Local energies for the transverse-field Ising model on a triangle with a tail

The bonds ⟨ij⟩ are 1–2, 1–3, 2–3, 3–4. With Pauli matrices, H = Σ J ZᵢZⱼ − Σ h Xᵢ. Enclose the lowest eigenvalue E₀ for
  (a) J = −3; h = 1
  (b) J = 1; h = 2

Bounds are rounded outwards (lower ones down, upper ones up). Percentages come from the rounded numbers as printed.

(a) No off-diagonal element is positive, so by Perron–Frobenius some ground state is nonnegative and has every symmetry. Up to the site permutation (1 2), and flipping all spins, the amplitudes (with their weights) are ψ₁ on ↑↑↑↑ (2), ψ₂ on ↓↑↑↑ (4), ψ₃ on ↑↑↓↑ (2), ψ₄ on ↑↑↑↓ (2), ψ₅ on ↓↓↑↑ (2), ψ₆ on ↓↑↓↑ (4). The weight w counts the configurations that share an amplitude. H is symmetric for the squared norm Σ wψ², and ⟨H⟩ = Σ wψ(Hψ)/Σ wψ². On the amplitudes, H acts as
  (Hψ)₁ = −12ψ₁ − 2ψ₂ − ψ₃ − ψ₄
  (Hψ)₂ = −ψ₁ − ψ₅ − 2ψ₆
  (Hψ)₃ = −ψ₁ + 6ψ₃ − ψ₅ − 2ψ₆
  (Hψ)₄ = −ψ₁ − 6ψ₄ − ψ₅ − 2ψ₆
  (Hψ)₅ = −2ψ₂ − ψ₃ − ψ₄
  (Hψ)₆ = −2ψ₂ − ψ₃ − ψ₄ + 6ψ₆
The row sums are −16, −4, 2, −10, −4, 2, so E₀ ≥ −16 (Gershgorin).

For any positive ψ, the lowest level is a weighted average of the entry-by-entry ratios Hψ/ψ, as the overlap of ψ with that nonnegative ground state shows. So the least ratio is a lower bound (Barta), while ⟨H⟩ is an upper bound. ψ = (6, 1, 1, 2, 1, 1) gives Hψ = (−77, −9, −3, −21, −5, 1), with ratios of about −12.83, −9, −3, −10.5, −5, 1. The least gives E₀ ≥ −77/6 ≥ −12.8334, and ⟨H⟩ = (−924 − 36 − 6 − 84 − 10 + 4)/(72 + 4 + 2 + 8 + 2 + 4) = −264/23 ≤ −11.4782.

ψ = (20, 2, 2, 4, 1, 1) gives Hψ = (−250, −23, −11, −47, −10, −4), with ratios −12.5, −11.5, −5.5, −11.75, −10, −4. The least gives E₀ ≥ −25/2 = −12.5, and ⟨H⟩ = (−10000 − 184 − 44 − 376 − 20 − 16)/(800 + 16 + 8 + 32 + 2 + 4) = −5320/431 ≤ −12.3433.

ψ = (79, 7, 5, 14, 3, 2) gives Hψ = (−981, −86, −56, −170, −33, −21), with ratios of about −12.42, −12.29, −11.2, −12.14, −11, −10.5. The least gives E₀ ≥ −981/79 ≥ −12.4178, and ⟨H⟩ = (−154998 − 2408 − 560 − 4760 − 198 − 168)/(12482 + 196 + 50 + 392 + 18 + 16) ≤ −12.3986.

Hence −12.4178 ≤ E₀ ≤ −12.3986, a gap of 4.8% of the trial energy's depth below the best unsymmetrized configuration (at −12). Numerically (uncertified) E₀ ≈ −12.4001, so the lower bound has 92% of the slack.

(b) Now
  (Hψ)₁ = 4ψ₁ − 4ψ₂ − 2ψ₃ − 2ψ₄
  (Hψ)₂ = −2ψ₁ − 2ψ₅ − 4ψ₆
  (Hψ)₃ = −2ψ₁ − 2ψ₃ − 2ψ₅ − 4ψ₆
  (Hψ)₄ = −2ψ₁ + 2ψ₄ − 2ψ₅ − 4ψ₆
  (Hψ)₅ = −4ψ₂ − 2ψ₃ − 2ψ₄
  (Hψ)₆ = −4ψ₂ − 2ψ₃ − 2ψ₄ − 2ψ₆
The row sums are −4, −8, −10, −6, −8, −10, so E₀ ≥ −10.

ψ = (3, 4, 5, 4, 4, 5) gives Hψ = (−22, −34, −44, −26, −34, −44), with ratios of about −7.33, −8.5, −8.8, −6.5, −8.5, −8.8. The least gives E₀ ≥ −44/5 = −8.8, and ⟨H⟩ = (−132 − 544 − 440 − 208 − 272 − 880)/(18 + 64 + 50 + 32 + 32 + 100) = −619/74 ≤ −8.3648.

ψ = (10, 15, 20, 12, 15, 19) gives Hψ = (−84, −126, −166, −102, −124, −162), with ratios of about −8.4, −8.4, −8.3, −8.5, −8.27, −8.53. The least gives E₀ ≥ −162/19 ≥ −8.5264, and ⟨H⟩ = (−1680 − 7560 − 6640 − 2448 − 3720 − 12312)/(200 + 900 + 800 + 288 + 450 + 1444) ≤ −8.4174.

ψ = (38, 57, 75, 46, 56, 73) gives Hψ = (−318, −480, −630, −388, −470, −616), with ratios of about −8.37, −8.42, −8.4, −8.43, −8.39, −8.44. The least gives E₀ ≥ −616/73 ≥ −8.4384, and ⟨H⟩ = (−24168 − 109440 − 94500 − 35696 − 52640 − 179872)/(2888 + 12996 + 11250 + 4232 + 6272 + 21316) ≤ −8.4186.

Hence −8.4384 ≤ E₀ ≤ −8.4186, a gap of 0.31% of the trial energy's depth below the best unsymmetrized configuration (at −2). Numerically E₀ ≈ −8.4188, so the lower bound has 99% of the slack.